A two-dimensional donor in a 60° sector: hypervirial bounds

In effective atomic units, H = −½∇² − 1/r acts in the 2D continuum region r < 8, 0 < φ < π/3, with ψ = 0 at r = 8 and ψ = 0 on the flat part of the boundary. Use moments of the density to locate E, the lowest level with the angular factor sin 3φ, and its force on the wall at r = R = 8, meaning −∂E/∂R at fixed potential. Levels are counted within that sector.

Bounds, including intermediate ones, are rounded outwards (lower ones down, upper ones up), and the e at which the search starts is rounded down. Gaps come from the printed numbers.

With r = 8x and e = 128E, u = √r × (radial function) obeys −u″ + Qu = eu, where Q = (35/4)/x² − 16/x. Let ∫u² dx = 1 and w = u′(1)². For g(0) = 0, the commutator with g∂ + ∂g gives ⟨Dg⟩ = g(1)w, where Dg = ½g‴ + 2(e − Q)g′ − Q′g. So
  g = x: w = 2e + 16⟨1/x⟩
  g = x²: w = 4e⟨x⟩ − (35/2)⟨1/x⟩ + 48
  g = x³: w = 6e⟨x²⟩ − 32 + 80⟨x⟩
  g = x⁴: w = 8e⟨x³⟩ − (81/2)⟨x⟩ + 112⟨x²⟩
  g = x⁵: w = 10e⟨x⁴⟩ − 40⟨x²⟩ + 144⟨x³⟩
  g = x⁶: w = 12e⟨x⁵⟩ − (55/2)⟨x³⟩ + 176⟨x⁴⟩
  g = x⁷: w = 14e⟨x⁶⟩ + 208⟨x⁵⟩
  g = x⁸: w = 16e⟨x⁷⟩ + (91/2)⟨x⁵⟩ + 240⟨x⁶⟩
If Dg > 0 inside and g(1) ≤ 0, the two sides have opposite signs, so no level has that e. Dg is linear in e, so checking two energies excludes all between. The windows below are placed knowing the levels, from local-energy bounds.

Removing the wall at r = 8 lowers every level, to the Coulomb level n = 3 + 1/2 = 7/2, so E ≥ −1²/(2·3.5²) ≥ −0.04082. The search therefore starts at e = −6.

g = x − 3x² + 2x³ has g(1) = 0 and
  x·Dg = e(2x − 12x² + 12x³) + 137/2 − 208x + 160x².
At e = −6 that is 137/2 − 220x + 232x² − 72x³, which stays above 3.4 on 0 < x < 1, coming closest near x = 0.71.
At e = 0 that is 137/2 − 208x + 160x², which stays above 0.89 on 0 < x < 1, coming closest near x = 0.65.
This excludes −6 ≤ e ≤ 0.

g = 2x + x² − 10x³ + 7x⁴ has g(1) = 0 and
  x·Dg = e(4x + 4x² − 60x³ + 56x⁴) + 29/2 + 368x − (2167/2)x² + 784x³.
At e = 0 that is 29/2 + 368x − (2167/2)x² + 784x³, which stays above 10 on 0 < x < 1, coming closest near x = 0.70.
At e = 4 that is 29/2 + 384x − (2135/2)x² + 544x³ + 224x⁴, which stays above 0.59 on 0 < x < 1, coming closest near x = 0.70.
This excludes 0 ≤ e ≤ 4.

g = x − 8x² + 33x³ − 62x⁴ + 51x⁵ − 15x⁶ has g(1) = 0 and
  x·Dg = e(2x − 32x² + 198x³ − 496x⁴ + 510x⁵ − 180x⁶) + 156 − 1440x + 5151x² − 8984x³ + (15513/2)x⁴ − 2640x⁵.
At e = 4 that is 156 − 1432x + 5023x² − 8192x³ + (11545/2)x⁴ − 600x⁵ − 720x⁶, which stays above 1 on 0 < x < 1, coming closest near x = 0.36.
At e = 9 that is 156 − 1422x + 4863x² − 7202x³ + (6585/2)x⁴ + 1950x⁵ − 1620x⁶, which stays above 0.27 on 0 < x < 1, coming closest near x = 0.65.
This excludes 4 ≤ e ≤ 9.

g = x − 16x² + 116x³ − 446x⁴ + 931x⁵ − 1054x⁶ + 608x⁷ − 140x⁸ has g(1) = 0 and
  x·Dg = e(2x − 64x² + 696x³ − 3568x⁴ + 9310x⁵ − 12648x⁶ + 8512x⁷ − 2240x⁸) + 296 − 4480x + 27343x² − 87192x³ + 163049x⁴ − 185504x⁵ + 120094x⁶ − 33600x⁷.
At e = 27 that is 296 − 4426x + 25615x² − 68400x³ + 66713x⁴ + 65866x⁵ − 221402x⁶ + 196224x⁷ − 60480x⁸, which stays above 0.5 on 0 < x < 1, coming closest near x = 0.76.
At e = 37 that is 296 − 4406x + 24975x² − 61440x³ + 31033x⁴ + 158966x⁵ − 347882x⁶ + 281344x⁷ − 82880x⁸, which stays above 0.62 on 0 < x < 1, coming closest near x = 0.82.
This excludes 27 ≤ e ≤ 37.

Local-energy bounds show that the lowest level is the only one between e = 9 and 27, with the next Δ ≈ 48.7 higher. For each degree of g, linear programs extend chains of excluded windows inwards from those two values until the steps become small, each aimed part of the way to the known level and checked exactly. On what is left, any g with g(1) = 1 puts w between the extremes of Dg.
degree | new windows | e ≥ | e ≤ | gap/Δ | w ≥ | w ≤ | seconds
4 | 0 | 9 | 27 | 0.37 | 43 | 83 | 0.06
6 | 3 | 10 | 27 | 0.35 | 47 | 83 | 0.1
8 | 11 | 13.9 | 16.0 | 0.043 | 54.5 | 58.8 | 0.3
10 | 13 | 14.78 | 14.95 | 0.0035 | 56.31 | 56.66 | 0.4
12 | 12 | 14.8541 | 14.8638 | 2.0e-4 | 56.457 | 56.479 | 0.6
14 | 16 | 14.85876 | 14.85934 | 1.2e-5 | 56.4673 | 56.4687 | 1
The best of these give 0.1160840 ≤ E ≤ 0.1160886, and the force w/(2R³) = w/1024 lies between 0.0551438 and 0.0551453.

The eigenfunction has e ≈ 14.86, ⟨1/x⟩ ≈ 1.672, ⟨x⟩ ≈ 0.6347 and ⟨x²⟩ ≈ 0.4227 (uncertified), so the first relation reads w ≈ 29.72 + 26.75 ≈ 56.5.